Slicing a valley into transverse oscillators

(a) A particle in two dimensions has H = −∇² + V with V = x⁴ − x² + (x²/2 + 2)²(y − x/4)² (ħ²/2m = 1). E₀ is its lowest energy. Bound E₀ from below by solving for y at fixed x, and from above by a trial state.
(b) As in (a), with V = x⁴ − x² + (2x² + 2)²(y − x/4)².
(c) As in (a), with V = x⁴ − x² + (3x² + 2)²(y − x/4)².

Bounds are rounded outwards (lower ones down, upper ones up). Gaps and percentages come from the rounded numbers as printed.

(a) At fixed x the y oscillator has energy at least x²/2 + 2. So E₀ is at least the lowest level of a particle on the line, for which now V = x⁴ − x²/2 + 2. Its ground state is even, so work on x > 0. For real W(x), integrating ‖ψ′ + Wψ‖² by parts gives H = A†A + U, with A = d/dx + W and U = V + W′ − W² (W(0) = 0 leaves no boundary term). As A†A ≥ 0, E₀ ≥ inf U, and a number lies under U if the difference can be written with no negative term.

With W = ax, U = x⁴ − (a² + 1/2)x² + a + 2, and inf U is largest near a = 0.835. For W = x,
  W′ = 1 and W² = x²
  U = x⁴ − 3x²/2 + 3
  U − 39/16 = x⁴ − 3x²/2 + 9/16 = (x² − 3/4)² ≥ 0
so E₀ ≥ 39/16 > 2.437.

With W = bx² + ax, U = (1 − b²)x⁴ − 2abx³ − (a² + 1/2)x² + 2bx + a + 2, and inf U is largest near a = 0.735 and b = 0.417. For W = 7x²/16 + 3x/4,
  W′ = 7x/8 + 3/4 and W² = 49x⁴/256 + 21x³/32 + 9x²/16
  U = 207x⁴/256 − 21x³/32 − 17x²/16 + 7x/8 + 11/4
  U − 2081/768 = (x − 1)²(207x²/256 + 367x/384 + 31/768) + x³/192 ≥ 0
so E₀ ≥ 2081/768 > 2.709.

Upper bound, in the plane. Under ψ², let x and y − κx/4 be independent Gaussians with variances α and β, and means 0. The Gaussian has ⟨H⟩ = 1/(4α) + 1/(4β) + κ²/(64β) + 3α² − α + β(3α²/4 + 2α + 4) + (1 − κ)²(15α³/64 + 3α²/8 + α/4), and α = 3/8, β = 1/4 and κ = 3/4 give E₀ ≤ 2/3 + 1 + 9/256 + 3/64 + 1243/1024 + 5205/524288 < 2.973.

So 2.709 ≤ E₀ ≤ 2.973, a gap of 8.3% of the zero-point energy (3.17). Numerically (uncertified) E₀ ≈ 2.9232. On the same scale the lower bounds 2.437 and 2.709 miss it by 15% and 6.8%, and the upper by 1.6%. The problem on the line has its level near 2.8700, so slicing causes 25% of the best lower bound's miss.

(b) At fixed x the y oscillator has energy at least 2x² + 2. So E₀ is at least the lowest level of a particle on the line, for which now V = x⁴ + x² + 2.

With W = ax, U = x⁴ + (1 − a²)x² + a + 2, and inf U is largest near a = 1.33. For W = 4x/3,
  W′ = 4/3 and W² = 16x²/9
  U = x⁴ − 7x²/9 + 10/3
  U − 19/6 = x⁴ − 7x²/9 + 1/6 = (x² − 7/18)² + 5/324 ≥ 0
so E₀ ≥ 19/6 > 3.16.

With W = bx² + ax, U = (1 − b²)x⁴ − 2abx³ + (1 − a²)x² + 2bx + a + 2, and inf U is largest near a = 1.31 and b = 0.267. For W = x²/4 + 13x/10,
  W′ = x/2 + 13/10 and W² = x⁴/16 + 13x³/20 + 169x²/100
  U = 15x⁴/16 − 13x³/20 − 69x²/100 + x/2 + 33/10
  U − 33/10 = 15x⁴/16 − 13x³/20 − 69x²/100 + x/2 = x(x − 4/5)²(15x/16 + 29/40) + (1/8)x(x − 13/25)² + 11x/5000 ≥ 0
so E₀ ≥ 33/10 = 3.3.

Upper bound, in the plane. The Gaussian has ⟨H⟩ = 1/(4α) + 1/(4β) + κ²/(64β) + 3α² − α + β(12α² + 8α + 4) + (1 − κ)²(15α³/4 + 3α²/2 + α/4), and α = 3/10, β = 1/5 and κ = 4/5 give E₀ ≤ 5/6 + 5/4 + 1/20 − 3/100 + 187/125 + 249/20000 < 3.62.

So 3.30 ≤ E₀ ≤ 3.62, a gap of 8.6% of the zero-point energy (3.74). Numerically (uncertified) E₀ ≈ 3.492. On the same scale the lower bounds 3.16 and 3.30 miss it by 8.9% and 5.1%, and the upper by 3.4%. The problem on the line has its level near 3.392, so slicing causes 52% of the best lower bound's miss.

(c) At fixed x the y oscillator has energy at least 3x² + 2. So E₀ is at least the lowest level of a particle on the line, for which now V = x⁴ + 2x² + 2.

With W = ax, U = x⁴ + (2 − a²)x² + a + 2, and inf U is largest near a = 1.62. For W = 3x/2,
  W′ = 3/2 and W² = 9x²/4
  U = x⁴ − x²/4 + 7/2
  U − 223/64 = x⁴ − x²/4 + 1/64 = (x² − 1/8)² ≥ 0
so E₀ ≥ 223/64 > 3.48.

With W = bx² + ax, U = (1 − b²)x⁴ − 2abx³ + (2 − a²)x² + 2bx + a + 2, and inf U is largest near a = 1.61 and b = 0.213. For W = x²/5 + 8x/5,
  W′ = 2x/5 + 8/5 and W² = x⁴/25 + 16x³/25 + 64x²/25
  U = 24x⁴/25 − 16x³/25 − 14x²/25 + 2x/5 + 18/5
  U − 18/5 = 24x⁴/25 − 16x³/25 − 14x²/25 + 2x/5 = x(x − 2/3)²(24x/25 + 71/150) + (1/6)x(x − 16/15)² ≥ 0
so E₀ ≥ 18/5 = 3.6.

Upper bound, in the plane. The Gaussian has ⟨H⟩ = 1/(4α) + 1/(4β) + κ²/(64β) + 3α² − α + β(27α² + 12α + 4) + (1 − κ)²(135α³/16 + 9α²/4 + α/4), and α = 1/5, β = 1/5 and κ = 4/5 give E₀ ≤ 5/4 + 5/4 + 1/20 − 2/25 + 187/125 + 83/10000 = 39743/10000 < 3.98.

So 3.60 ≤ E₀ ≤ 3.98, a gap of 9.4% of the zero-point energy (4.06). Numerically (uncertified) E₀ ≈ 3.805. On the same scale the lower bounds 3.48 and 3.60 miss it by 8.0% and 5.0%, and the upper by 4.3%. The problem on the line has its level near 3.678, so slicing causes 62% of the best lower bound's miss.